19 strictly correlated electrons in a dome-shaped cloud

In continuous three-dimensional space, 19 electrons have a density ρ ∝ (1 − r²/4)³ for r < 2. Pairs at distance d repel with w = 1/d. V is the least mean repulsion of any plan, a joint distribution of the 19 positions with density ρ.

Bounds on V are rounded outwards (lower ones down, upper ones up), and percentages come from the printed numbers unless stated otherwise.

A first bound uses only ∫r²ρ = 19·(12/11) = 228/11. As Σ_{i<j} d² = 19Σ|r_i|² − |Σr_i|², the mean d² of the 171 pairs is at most (1/9)·(228/11) ≈ 2.30, and since w is falling and convex in d², V is at least 171 times w at that d²: V ≥ 112.

Upper bounds. The mean number N(r) within r is 1, 2, … at r = 0.411, 0.526, 0.611, 0.682, 0.746, 0.804, 0.858, 0.911, 0.962, 1.01, 1.06, 1.12, 1.17, 1.23, 1.29, 1.36, 1.44, 1.55. Cut ρ into 1900 thin shells of equal weight, deal them into 100 equally likely configurations, optimize each one's angles and rotate it at random. Placing electrons at N(r) = t, 1 + t, 2 + t, … for 0 < t < 1 gives V ≤ 134.177, the zigzag t, 2 − t, 2 + t, 4 − t, 4 + t, … gives 134.083, and annealing the deal gives 134.051 (10 s).

Lower bounds. Suppose w ≥ g = u(r) + u(r′) + Σ_{l≤L} K_l(r, r′) P_l(cos θ) at all radii and mutual angles θ, where each kernel K_l is positive semidefinite. Summed over all pairs and self-pairs, its term is a sum of squared multipole moments, which average at least those of ρ (zero for l > 0). So V ≥ 18∫ρu + ½∬ρρK₀ − ½Σ∫ρK_l(r, r). A semidefinite program finds g in 20 radial splines, and interval arithmetic checks it everywhere, lowering it slightly where needed. Gaps to the best plan are relative to its repulsion:
L | unknowns | V ≥ | gap | time | g at r = r′ = 0.99
0 | 210 | 93.091 | 31% | 4 s | 0.505
1 | 420 | 123.179 | 8.1% | 6 s | 0.712 + 0.313 cos θ
2 | 630 | 129.898 | 3.1% | 8 s | 0.779 + 0.418 cos θ + 0.144 P₂
3 | 840 | 133.016 | 0.77% | 10 s | 0.827 + 0.513 cos θ + 0.255 P₂ + 0.099 P₃
4 | 1050 | 133.766 | 0.21% | 10 s | 0.849 + 0.558 cos θ + 0.317 P₂ + 0.149 P₃ + 0.046 P₄
6 | 1470 | 133.923 | 0.095% | 17 s | 0.861 + 0.584 cos θ + 0.352 P₂ + 0.182 P₃ + 0.074 P₄ + 0.019 P₅
8 | 1890 | 133.924 | 0.095% | 25 s | 0.862 + 0.585 cos θ + 0.354 P₂ + 0.183 P₃ + 0.075 P₄ + 0.019 P₅
Terms of g under 0.0005 in size are left out.

So 133.924 ≤ V ≤ 134.051. What follows is uncertified. In the best plan, multipole fluctuations account for 3% of the unrounded gap (l = 1), 7% (l = 2), 4% (l = 3), 6% (l = 4) and 3% (l = 5). The rest is any other l, w − g on the plan's pairs, and discretization.

The bound's derivative approximates the Kantorovich potential v = δV/δρ; a trap −v would balance the repulsion. The last three columns are averages over the best plan, for an electron at r and for the count within r:
r | N(r) | ρ | v − v(1.7) | r² × outward force | distance to nearest neighbour | count's variance
0.24 | 0.21 | 3.6 | 9.78 | 0.20 | 0.71 | 0.2
0.34 | 0.58 | 3.4 | 9.38 | 0.53 | 0.74 | 0.2
0.58 | 2.61 | 2.9 | 8.00 | 2.31 | 0.75 | 0.8
0.72 | 4.58 | 2.5 | 6.97 | 4.05 | 0.76 | 0.4
0.83 | 6.47 | 2.1 | 6.10 | 5.60 | 0.78 | 0.8
0.94 | 8.56 | 1.8 | 5.20 | 7.24 | 0.78 | 0.5
1 | 9.74 | 1.6 | 4.71 | 8.13 | 0.79 | 0.4
1.1 | 11.70 | 1.3 | 3.91 | 9.52 | 0.83 | 0.5
1.3 | 15.20 | 0.72 | 2.42 | 11.81 | 0.94 | 0.7
1.4 | 16.57 | 0.49 | 1.74 | 12.77 | 0.96 | 1.1
1.6 | 18.34 | 0.17 | 0.533 | 14.16 | 1.1 | 0.6
1.7 | 18.76 | 0.080 | 0 | 14.67 | 1.1 | 0.3

How closely the rounded series for g follow w at r = r′ = 0.99:
θ | w | L = 1 | L = 2 | L = 4 | L = 8
15° | 3.869 | 1.014 | 1.312 | 1.824 | 1.954
30° | 1.951 | 0.983 | 1.231 | 1.580 | 1.647
45° | 1.320 | 0.933 | 1.111 | 1.278 | 1.294
60° | 1.010 | 0.869 | 0.970 | 1.010 | 1.010
75° | 0.830 | 0.793 | 0.830 | 0.822 | 0.826
90° | 0.714 | 0.712 | 0.707 | 0.708 | 0.713
105° | 0.637 | 0.631 | 0.613 | 0.636 | 0.637
120° | 0.583 | 0.556 | 0.552 | 0.582 | 0.582
150° | 0.523 | 0.441 | 0.507 | 0.517 | 0.523
180° | 0.505 | 0.399 | 0.505 | 0.505 | 0.504

Each program's dual is a relaxed pair distribution. In any plan 19 + 2⟨Σ_{i<j} P_l(cos θ)⟩ is a mean square, but these distributions need to keep it nonnegative only for l ≤ L:
l | L = 1 | L = 2 | L = 4 | L = 8 | plan
1 | 0.3 | 0.03 | 0.1 | 0.1 | 0.1
2 | −148 | 1.4 | 0.2 | 0.2 | 0.3
3 | 46 | −146 | 4 | 3 | 3
4 | 138 | 138 | 3 | 5 | 4
5 | −13 | 11 | −44 | 1.3 | 1.2
6 | −73 | 109 | 111 | 32 | 30